Two-electron density-matrix bounds for HNOH⁺, (10e, 9o)

The model geometry is planar Cs, with these bond lengths in Å: N–O 1.21; N–H1 1.05; O–H2 1.00. Angles: H1–N–O 106°, H2–O–N 111°. Dihedral: H1–N–O–H2 180°. H is the Coulomb Hamiltonian of 10 electrons in the 9 natural orbitals of a ¹A′ CASSCF/cc-pVDZ solution, with 3 inner orbitals (3 a′) kept full. This finite model is defined by its integrals in double precision, and its lower bounds say nothing about the continuum.

Orbitals (Cs labels; main atomic weights):
1 (a′): on N; N 2s 67%, N 2p 22%
2 (a′): mixed; N 2p 31%, O 2p 30%, H1 1s 15%
3 (a′): mixed; O 2p 37%, N 2p 32%
4 (a′): σ(N–O); O 2p 49%, N 2p 40%
5 (a″): π(N–O); O 2p 69%, N 2p 30%
6 (a″): π*(N–O); N 2p 66%, O 2p 29%
7 (a′): σ*(N–O); N 2p 44%, O 2p 27%
8 (a′): σ*(N–H1, O–H2); H1 1s 36%, H2 1s 18%, N 2p 17%
9 (a′): σ*(N–H1, O–H2); H2 1s 43%, H1 1s 24%, non-valence 13%

The determinant Φ with occupations |222220000⟩ lies at −130.0553 hartree. E is H's lowest singlet eigenvalue, in millihartree (mEh) from there, and −E will be called the correlation energy. How closely does each positivity condition bound E, and what does it forbid?

Energy bounds are rounded outwards (lower ones down, upper ones up). The gaps and percentages that follow come from the printed numbers, and are rounded down where marked ≥.

⟨H⟩ is linear in the one- and two-electron density matrices (the moments), so its minimum under conditions that every state obeys is a lower bound, here certified in interval arithmetic. The minimizing moments are called the optimum. With annihilators a, occupations n = a†a and their total N, ⟨B†B⟩ ≥ 0 for any linear combination B of monomials aa (D), a†a† (Q) or a†a (G). For aaa (T1) or a†aa (T2), the three-electron terms cancel in ⟨B†B + BB†⟩ ≥ 0. The moments are spin-invariant, and obey the sum rules ⟨X(N − 10)⟩ = ⟨XS_z⟩ = 0 for X = 1 or a†a. So the 10 electrons form 15 singlet and 30 triplet pairs, and the 8 holes 10 and 18. The 990 distinct moments fill blocks of these sizes.
operators | A′ | A″
D, Q, spin 0 | 31 | 14
D, Q, spin 1 | 22 | 14
G, spin 0 | 53 | 28
G, spin 1 | 53 | 28
T1, spin 1/2 | 140 | 100
T1, spin 3/2 | 42 | 42
T2, spin 1/2 | 427 | 302
T2, spin 3/2 | 182 | 142

H couples Φ by V = 200 mEh to a function with occupations |222202000⟩ that lies Δ = 969 above it, so those two alone reach about Δ/2 − √(V² + Δ²/4) = −40. Full CI (2,744 ¹A′ functions) gives a state Ψ with the leading weights |222220000⟩ 0.927, |222202000⟩ 0.023, |222111100⟩ 0.011, |211220011⟩ 0.0059, |222020200⟩ 0.0038, |212211010⟩ 0.0024 and occupations 1.993, 1.979, 1.976, 1.970, 1.932, 0.074, 0.031, 0.024, 0.021. Ψ proves E ≤ −156.787 and is numerically exact, so a lower bound's gap to that is its own slack. Among cheaper upper bounds, CISD (133 functions) gives −146.4, CISDT (563 functions) gives −148.3 and CISDTQ (1,429 functions) gives −156.47.

In the ladder, Pauli caps each spin orbital at one electron. An eigenvalue is the least value of a condition's mean square over B with coefficients of norm 1, and the last column has those below −10⁻⁵ of the next two conditions, at each optimum.
conditions | E ≥ | gap | gap over −E | seconds | eigenvalues
D | −10103 | 9946.213 | 6344% | 0.5 | Q −4.0, G −20
D+Pauli | −7239 | 7082.213 | 4517% | 0.4 | Q −1.0, G −7.8
DQ | −1409 | 1252.213 | 799% | 0.5 | G −2.4, T1 −0.46
DG | −193.4 | 36.613 | 23% | 0.8 | Q −0.064, T1 −0.059
DQG | −174.35 | 17.563 | 11% | 0.9 | T1 −0.0076, T2 −0.012
DQG+T1 | −164.27 | 7.483 | 4.8% | 2.2 | T2 −0.0037
DQG+T2 | −157.490 | 0.703 | 0.45% | 18 | –
DQG+T1+T2 | −157.490 | 0.703 | 0.45% | 20 | –

D alone lets orbital 2 [mixed] hold 3.36 electrons, and Pauli closes 29% of the D gap.

The D+Pauli optimum violates Q, for example on orbitals 1 [on N] and 2 [mixed]. For B = a†₁↑a†₂↑, B†B = (1−n₁↑)(1−n₂↑) = 1 − n₁↑ − n₂↑ + n₁↑n₂↑ has the rounded mean 0.000 in Ψ, but −0.869 in that optimum. In all, Q closes 82% of the D+Pauli gap. Imposing this inequality alone gives E ≥ −7135, or 1.8% of the gain from Q. All of Q on these 2 orbitals gives E ≥ −6968, or 4.6% of that gain.

The DQ optimum violates G, for example on orbitals 3 [mixed], 7 [σ*(N–O)] and 8 [σ*(N–H1, O–H2)]. Take B₁ = a†₈↑a₇↓ and B₂ = a†₃↑a₇↓.
rounded mean of | Ψ | DQ
B₁†B₁ = n₇↓(1−n₈↑) = n₇↓ − n₇↓n₈↑ | 0.014 | −0.038
B₂†B₂ = (1−n₃↑)n₇↓ = n₇↓ − n₃↑n₇↓ | 0.002 | −0.051
B₁†B₂ = −n₇↓a†₃↑a₈↑ | 0.000 | 0.298
The last column's −0.051 for B₂ is already impossible, and the cross term makes it worse. For B = B₁ − B₂, ⟨B†B⟩ = −0.038 − 0.051 − 2×0.298 = −0.685, against 0.016 in Ψ. In all, G closes 99% of the DQ gap. Imposing this 2×2 block alone gives E ≥ −1406, or 0.2% of the gain from G. All of G on these 3 orbitals gives E ≥ −1393, or 1.3% of that gain.

The DG optimum violates Q, for example on orbitals 5 [π(N–O)] and 6 [π*(N–O)]. Take B₁ = a†₆↑a†₆↓ and B₂ = a†₅↑a†₅↓.
rounded mean of | Ψ | DG
B₁†B₁ = (1−n₆↑)(1−n₆↓) = 1 − n₆↑ − n₆↓ + n₆↑n₆↓ | 0.954 | 0.931
B₂†B₂ = (1−n₅↑)(1−n₅↓) = 1 − n₅↑ − n₅↓ + n₅↑n₅↓ | 0.025 | 0.022
B₁†B₂ = a₆↓a₆↑a†₅↑a†₅↓ = a†₅↑a†₅↓a₆↓a₆↑ | −0.151 | −0.179
In the last column the cross term's size exceeds the Cauchy–Schwarz limit √(0.931×0.022) = 0.143. For B = B₁ + 4B₂, ⟨B†B⟩ = 0.931 + 16×0.022 − 8×0.179 = −0.149, against 0.146 in Ψ. In all, Q closes 52% of the DG gap. Imposing this 2×2 block alone gives E ≥ −192.9, or 2.6% of the gain from Q. All of Q on these 2 orbitals gives E ≥ −192.1, or 6.8% of that gain.

The DQG optimum violates T1, for example on orbitals 1 [on N], 4 [σ(N–O)], 5 [π(N–O)], 6 [π*(N–O)] and 7 [σ*(N–O)]. Take B₁ = a₅↑a₄↑a₁↑ and B₂ = a₇↑a₆↑a₁↑ (braces are anticommutators).
rounded mean of | Ψ | DQG
{B₁†, B₁} = n₁↑n₄↑n₅↑ + (1−n₁↑)(1−n₄↑)(1−n₅↑) = 1 − n₁↑ − n₄↑ − n₅↑ + n₁↑n₄↑ + n₁↑n₅↑ + n₄↑n₅↑ | 0.9506 | 0.9451
{B₂†, B₂} = n₁↑n₆↑n₇↑ + (1−n₁↑)(1−n₆↑)(1−n₇↑) | 0.0033 | 0.0010
{B₁†, B₂} = [n₁↑ + (1−n₁↑)]a†₄↑a†₅↑a₇↑a₆↑ = a†₄↑a†₅↑a₇↑a₆↑ | −0.0448 | −0.0476
In the last column the cross term's size exceeds the Cauchy–Schwarz limit √(0.9451×0.0010) = 0.0307. For B = B₁ + 14B₂, ⟨B†B + BB†⟩ = 0.9451 + 196×0.0010 − 28×0.0476 = −0.1917, against 0.3430 in Ψ. In all, T1 closes 57% of the DQG gap. Imposing this 2×2 block alone gives E ≥ −174.27, or 0.8% of the gain from T1. All of T1 on these 5 orbitals gives E ≥ −174.11, or 2.4% of that gain.

The DQG optimum violates T2, for example on orbitals 1 [on N], 4 [σ(N–O)], 5 [π(N–O)], 6 [π*(N–O)] and 7 [σ*(N–O)]. Take B₁ = a†₇↓a₅↑a₁↑ and B₂ = a†₄↓a₆↑a₁↑.
rounded mean of | Ψ | DQG
{B₁†, B₁} = n₁↑n₅↑(1−n₇↓) + (1−n₁↑)(1−n₅↑)n₇↓ = n₇↓ + n₁↑n₅↑ − n₁↑n₇↓ − n₅↑n₇↓ | 0.9530 | 0.9492
{B₂†, B₂} = n₁↑(1−n₄↓)n₆↑ + (1−n₁↑)n₄↓(1−n₆↑) | 0.0056 | 0.0036
{B₁†, B₂} = [n₁↑ + (1−n₁↑)]a†₄↓a†₅↑a₇↓a₆↑ = a†₄↓a†₅↑a₇↓a₆↑ | −0.0605 | −0.0688
In the last column the cross term's size exceeds the Cauchy–Schwarz limit √(0.9492×0.0036) = 0.0585. For B = B₁ + 11B₂, ⟨B†B + BB†⟩ = 0.9492 + 121×0.0036 − 22×0.0688 = −0.1288, against 0.2996 in Ψ. In all, T2 closes 96% of the DQG gap. Imposing this 2×2 block alone gives E ≥ −174.32, or 0.2% of the gain from T2. All of T2 on these 5 orbitals gives E ≥ −173.53, or 4.9% of that gain.

The DQG+T1 optimum violates T2, for example on orbitals 5 [π(N–O)], 6 [π*(N–O)], 7 [σ*(N–O)] and 8, 9 [σ*(N–H1, O–H2)]. Take B₁ = a†₇↓a₇↑a₆↑, B₂ = a†₉↓a₉↑a₆↑, B₃ = a†₈↓a₈↑a₆↑ and B₄ = a†₅↓a₆↑a₅↑.
rounded mean of | Ψ | DQG+T1
{B₁†, B₁} = n₆↑n₇↑(1−n₇↓) + (1−n₆↑)(1−n₇↑)n₇↓ = n₇↓ + n₆↑n₇↑ − n₆↑n₇↓ − n₇↑n₇↓ | 0.00662 | 0.00645
{B₂†, B₂} = n₆↑n₉↑(1−n₉↓) + (1−n₆↑)(1−n₉↑)n₉↓ | 0.00529 | 0.00465
{B₃†, B₃} = n₆↑n₈↑(1−n₈↓) + (1−n₆↑)(1−n₈↑)n₈↓ | 0.00568 | 0.00449
{B₄†, B₄} = n₅↑(1−n₅↓)n₆↑ + (1−n₅↑)n₅↓(1−n₆↑) | 0.00170 | 0.00220
{B₁†, B₂} = [n₆↑ + (1−n₆↑)]a†₇↑a†₉↓a₉↑a₇↓ = a†₇↑a†₉↓a₉↑a₇↓ | −0.00059 | −0.00105
{B₁†, B₃} = [n₆↑ + (1−n₆↑)]a†₇↑a†₈↓a₈↑a₇↓ = a†₇↑a†₈↓a₈↑a₇↓ | −0.00063 | −0.00108
{B₁†, B₄} = −[n₆↑ + (1−n₆↑)]a†₅↓a†₇↑a₇↓a₅↑ = −a†₅↓a†₇↑a₇↓a₅↑ | −0.00148 | −0.00174
{B₂†, B₃} = [n₆↑ + (1−n₆↑)]a†₈↓a†₉↑a₉↓a₈↑ = a†₈↓a†₉↑a₉↓a₈↑ | −0.00386 | −0.00337
{B₂†, B₄} = −[n₆↑ + (1−n₆↑)]a†₅↓a†₉↑a₉↓a₅↑ = −a†₅↓a†₉↑a₉↓a₅↑ | −0.00037 | −0.00055
{B₃†, B₄} = −[n₆↑ + (1−n₆↑)]a†₅↓a†₈↑a₈↓a₅↑ = −a†₅↓a†₈↑a₈↓a₅↑ | −0.00038 | −0.00093
For B = B₁ + 2B₂ + 2B₃ + 2B₄, the last column gives ⟨B†B + BB†⟩ = 0.00645 + 4×0.00465 + 4×0.00449 + 4×0.00220 − 4×0.00105 − 4×0.00108 − 4×0.00174 − 8×0.00337 − 8×0.00055 − 8×0.00093 = −0.00247, against 0.00962 in Ψ. In all, T2 closes 91% of the DQG+T1 gap. Imposing this 4×4 block alone gains next to nothing. All of T2 on these 5 orbitals gives E ≥ −164.24, or 0.4% of the gain from T2.

The optima's moments, here and above, are uncertified. In this selection, n with no arrow counts both spins, and S is an orbital's spin.
rounded mean of | Ψ | DQG+T1+T2 | DQG+T1 | DQG | DQ
n₁ | 1.993 | 1.993 | 1.990 | 1.985 | 1.585
n₂ | 1.979 | 1.979 | 1.978 | 1.975 | 1.282
n₃ | 1.976 | 1.975 | 1.969 | 1.968 | 1.136
n₄ | 1.970 | 1.970 | 1.967 | 1.966 | 1.378
n₅ | 1.932 | 1.931 | 1.927 | 1.922 | 1.280
n₆ | 0.074 | 0.075 | 0.084 | 0.096 | 0.926
n₇ | 0.031 | 0.031 | 0.034 | 0.034 | 0.705
n₈ | 0.024 | 0.024 | 0.027 | 0.028 | 0.822
n₉ | 0.021 | 0.022 | 0.023 | 0.026 | 0.885
a†₆↑a†₆↓a₅↓a₅↑ | −0.151 | −0.151 | −0.157 | −0.161 | −0.132
a†₇↑a†₇↓a₄↓a₄↑ | −0.064 | −0.065 | −0.069 | −0.070 | −0.185
a†₈↑a†₈↓a₃↓a₃↑ | −0.046 | −0.046 | −0.052 | −0.049 | −0.081
S₅·S₆ | −0.011 | −0.011 | −0.011 | −0.010 | 0.368
S₄·S₇ | −0.010 | −0.010 | −0.011 | −0.011 | 0.015

So −157.490 ≤ E ≤ −156.787. CISD provably holds at least 146.4/174.35 ≥ 83.9% of the correlation energy by DQG, and 146.4/157.490 ≥ 92.9% by DQG+T1+T2.